A rational local energy for a quartic-plus-sextic potential on the line

(a) A particle on the line has H = −d²/dx² + V with V = x⁶/2 + x⁴/4 (ħ²/2m = 1). E₀ is its lowest energy among odd states. Bound E₀ by Barta's inequality, with a polynomial factor in the positive function, and by a trial state.
(b) As in (a), with V = x⁶/2 + 9x⁴.

Bounds are rounded outwards (lower ones down, upper ones up). Gaps and percentages come from the rounded numbers as printed.

(a) Writing ψ = xf(|x|) makes f a radial function in 3 dimensions, with ∇²f = f″ + 2f′/x and weight x². Below, x stands for |x|.

If f > 0 and U = Hf/f, the energy of any gf is ∫f²(g′² + Ug²) with the same weight, so E₀ ≥ inf U.

Take f = φ = e^(−3x²/4). Then
  f′/φ = −3x/2
  ∇²f/φ = 9x²/4 − 9/2
  U = x⁶/2 + x⁴/4 − 9x²/4 + 9/2
  U − 119/40 = x⁶/2 + x⁴/4 − 9x²/4 + 61/40 = (x² − 1)²(x²/2 + 5/8) + (5/8)(x² − 6/5)² ≥ 0
so E₀ ≥ 119/40 = 2.975.

Take f = (1 + x²/2)φ with φ = e^(−9x²/8). Then
  f′/φ = −9x³/8 − 5x/4
  ∇²f/φ = 81x⁴/32 − 45x²/16 − 15/4
  U = (x⁸/4 + 5x⁶/8 − 73x⁴/32 + 45x²/16 + 15/4)/(1 + x²/2)
  (x² + 2)(U − 27/8) = x⁸/2 + 5x⁶/4 − 73x⁴/16 + 9x²/4 + 3/4 = (x² − 6/5)²(x⁴/2 + 175x²/72 + 25/48) + 7x⁶/360 + 3x⁴/100 ≥ 0
so E₀ ≥ 27/8 = 3.375.

Take f = (1 + 11x²/12 + x⁴/2)φ with φ = e^(−13x²/8). Then
  f′/φ = −13x⁵/8 − 47x³/48 − 17x/12
  ∇²f/φ = 169x⁶/32 − 1573x⁴/192 − 7x²/24 − 17/4
  U = (x¹⁰/4 + 7x⁸/12 − 437x⁶/96 + 1621x⁴/192 + 7x²/24 + 17/4)/(1 + 11x²/12 + x⁴/2)
  (6x⁴ + 11x² + 12)(U − 15/4) = 3x¹⁰ + 7x⁸ − 437x⁶/8 + 1261x⁴/16 − 151x²/4 + 6 = (x² − 3/2)²[3x²(x² − 1/3)² + 18(x² − 329/864)² + 2351/41472] + x⁴/48 + 11x²/32 ≥ 0
so E₀ ≥ 15/4 = 3.75.

Upper bound. The mean energy of any trial state is at least E₀. The state f = e^(−ax²/2) has ⟨xⁿ⁺²⟩/⟨xⁿ⟩ = (n + 3)/(2a), and kinetic energy 3a/2. So ⟨H⟩ = 3a/2 + 105/(16a³) + 15/(16a²), which has a minimum near a = 1.99, and a = 2 gives E₀ ≤ 3 + 105/128 + 15/64 = 519/128 < 4.055.

A more flexible state does better. Take f = (1 + 4x²/3)φ with φ = e^(−3x²/2), so that f′/φ = −4x³ − x/3. Averaging over the normalized φ², ⟨xⁿ⁺²⟩/⟨xⁿ⟩ = (n + 3)/6, so ⟨x²⟩ = 1/2, ⟨x⁴⟩ = 5/12, ⟨x⁶⟩ = 35/72, ⟨x⁸⟩ = 35/48 and ⟨x¹⁰⟩ = 385/288. Then
  norm = ⟨16x⁴/9 + 8x²/3 + 1⟩ = 20/27 + 4/3 + 1 = 83/27
  kinetic = ⟨16x⁶ + 8x⁴/3 + x²/9⟩ = 70/9 + 10/9 + 1/18 = 161/18
  potential = ⟨8x¹⁰/9 + 16x⁸/9 + 7x⁶/6 + x⁴/4⟩ = 385/324 + 35/27 + 245/432 + 5/48 = 2045/648
and E₀ ≤ (161/18 + 2045/648)/(83/27) = 7841/1992 < 3.937.

So 3.750 ≤ E₀ ≤ 3.937, a gap of 4.8% of the height above the bottom of the well. Numerically (uncertified) E₀ ≈ 3.9099. On the same scale the lower bounds 2.975, 3.375 and 3.750 miss it by 24%, 14% and 4.1%, and the upper bounds 4.055 and 3.937 by 3.7% and 0.69%.

(b) Take f = φ = e^(−3x²/2). Then
  f′/φ = −3x
  ∇²f/φ = 9x² − 9
  U = x⁶/2 + 9x⁴ − 9x² + 9
  U − 27/4 = x⁶/2 + 9x⁴ − 9x² + 9/4 = 9(x² − 1/2)² + x⁶/2 ≥ 0
so E₀ ≥ 27/4 = 6.75.

Take f = (1 + x²)φ with φ = e^(−23x²/10). Then
  f′/φ = −23x³/5 − 13x/5
  ∇²f/φ = 529x⁴/25 − 276x²/25 − 39/5
  U = (x⁸/2 + 19x⁶/2 − 304x⁴/25 + 276x²/25 + 39/5)/(1 + x²)
  (x² + 1)(U − 151/20) = x⁸/2 + 19x⁶/2 − 304x⁴/25 + 349x²/100 + 1/4 = (x² − 2/3)²(x⁴/2 + 61x²/6 + 13/75) + (x² − 2/5)² + 7x²/2700 + 7/540 ≥ 0
so E₀ ≥ 151/20 = 7.55.

Take f = (1 + 47x²/30 + 31x⁴/30)φ with φ = e^(−44x²/15). Then
  f′/φ = −1364x⁵/225 − 1138x³/225 − 41x/15
  ∇²f/φ = 120032x⁶/3375 − 43076x⁴/3375 − 694x²/75 − 41/5
  U = (31x¹⁰/60 + 121x⁸/12 − 70757x⁶/3375 + 73451x⁴/3375 + 694x²/75 + 41/5)/(1 + 47x²/30 + 31x⁴/30)
  (31x⁴ + 47x² + 30)(U − 95/12) = 31x¹⁰/2 + 605x⁸/2 − 141514x⁶/225 + 366733x⁴/900 − 5669x²/60 + 17/2 = (x² − 4/5)²[(x² − 1/4)²(31x²/2 + 4141/20) + 128(x² − 1/20)² + 1189x²/7200 + 33/1600] + 1013x⁴/2400 + 5501x²/11250 ≥ 0
so E₀ ≥ 95/12 > 7.916.

Upper bound. The state f = e^(−ax²/2) has ⟨xⁿ⁺²⟩/⟨xⁿ⟩ = (n + 3)/(2a), and kinetic energy 3a/2. So ⟨H⟩ = 3a/2 + 105/(16a³) + 135/(4a²), which has a minimum near a = 3.65, and a = 7/2 gives E₀ ≤ 21/4 + 15/98 + 135/49 = 1599/196 < 8.159.

A more flexible state does better. Take f = (1 + 4x²/3)φ with φ = e^(−5x²/2), so that f′/φ = −20x³/3 − 7x/3. Averaging over the normalized φ², ⟨xⁿ⁺²⟩/⟨xⁿ⟩ = (n + 3)/10, so ⟨x²⟩ = 3/10, ⟨x⁴⟩ = 3/20, ⟨x⁶⟩ = 21/200, ⟨x⁸⟩ = 189/2000 and ⟨x¹⁰⟩ = 2079/20000. Then
  norm = ⟨16x⁴/9 + 8x²/3 + 1⟩ = 4/15 + 4/5 + 1 = 31/15
  kinetic = ⟨400x⁶/9 + 280x⁴/9 + 49x²/9⟩ = 14/3 + 14/3 + 49/30 = 329/30
  potential = ⟨8x¹⁰/9 + 52x⁸/3 + 49x⁶/2 + 9x⁴⟩ = 231/2500 + 819/500 + 1029/400 + 27/20 = 56529/10000
and E₀ ≤ (329/30 + 56529/10000)/(31/15) < 8.042.

So 7.916 ≤ E₀ ≤ 8.042, a gap of 1.6% of the height above the bottom of the well. Numerically (uncertified) E₀ ≈ 8.0297. On the same scale the lower bounds 6.750, 7.550 and 7.916 miss it by 16%, 6.0% and 1.4%, and the upper bounds 8.159 and 8.042 by 1.6% and 0.15%.